A Delsarte–Yudin test of the tensor product of simplices with 3, 3 and 4 vertices as a ground state of 1/(r² + 1) on S¹¹

N = 36 classical particles lie on the unit sphere in ℝ¹², and r is the chord between two. The energy E sums 1/(r² + 1) over all 630 pairs, and E₀ is its minimum. The candidate is the tensor products of unit vectors to the vertices of regular simplices of 3, 3 and 4 points.

Bounds are rounded outwards (lower ones down, upper ones up) after allowing for numerical error, which can move even a round value. Unlike other decimals, differences from a bound (also as percentages) use its printed value, and shares of the slack are rounded so that they add up.

Inner products multiply. Changing a factor contributes −1/2, −1/2 and −1/3 respectively, in 2, 2 and 3 ways.

With t = x·y = 1 − r²/2, a pair has f(t) = 1/(3 − 2t). The zonal polynomials of S¹¹ are P₁ = t, P₂ = (12t² − 1)/11, P₃ = (14t³ − 3t)/11, P₄ = (224t⁴ − 84t² + 3)/143, … Decimals are calculated from unrounded values, and then rounded.
t | partners n | f | P₂ | P₃ | P₄
−1/2 | 4 | 1/4 | 2/11 | −1/44 | −4/143
−1/3 | 3 | 3/11 | 1/33 | 13/297 | −289/11583
−1/12 | 12 | 6/19 | −1/12 | 19/864 | 11/648
1/6 | 12 | 3/8 | −2/33 | −47/1188 | 68/11583
1/4 | 4 | 2/5 | −1/44 | −17/352 | −1/104
So E/N = ½ Σ n f = 24469/4180. The candidate's structure factors S_k = 1 + Σ n P_k are S₁ = 0, S₂ = 0, S₃ = 7/11, S₄ = 150/143, so it's a 2-design. Any configuration's S_k are sums of squares, and for h = Σ c_k P_k,
2E/N = 36c₀ − h(1) + Σ n (f − h) + Σ_(k≥1) c_k S_k.
A bound needs h ≤ f and c₁, c₂, … ≥ 0.

In an ideal 3-design, the 35 partners would have Σt = −1, Σt² = 2, Σt³ = −1. Gauss quadrature puts them at the roots of 23t² + 11t − 1, that is at −0.5564, 0.0781, with weights 5.89, 29.11. Let h touch f nearby. The divided differences of f at −5/9, −5/9, 1/10, 1/10 are
order 0: 9/37, 9/37, 5/14, 5/14
order 1: 162/1369, 45/259, 25/98
order 2: 810/9583, 225/1813
order 3: 4050/67081
Newton's products expand as
t + 5/9 = 5/9 + P₁
(t + 5/9)² = 127/324 + (10/9) P₁ + (11/12) P₂
(t + 5/9)²(t − 1/10) = 173/3240 + (467/1134) P₁ + (1001/1080) P₂ + (11/14) P₃
So h = 92663/268324 + (111341/469567) P₁ + (5115/38332) P₂ + (22275/469567) P₃. The slack f − h = (4050/67081)(t + 5/9)²(t − 1/10)²/(3/2 − t) is nonnegative on [−1, 1). Hence E₀/N ≥ (36c₀ − h(1))/2 = (36 × 92663/268324 − 1045/1369)/2, and
5.8344 ≤ E₀/N ≤ 5.8539.

These bounds differ by 0.0195, which is 8.9% of the 0.220 saved over random positions. Of the slack, 0.3% comes from t = −1/2, 2.4% from t = −1/3, 8.9% from t = −1/12, 3.2% from t = 1/6, 7.3% from t = 1/4 and 77.9% from S₃. The candidate is not a ground state: numerical descent reaches a verified E/N ≤ 5.8389, which is below the candidate's E/N by 0.0149, or 76% of the gap. So 5.8344 ≤ E₀/N ≤ 5.8389.

Lower degrees give 5.72 (degree 1, contacts at −0.029) and 5.811 (degree 2, contacts at −1, 0.029).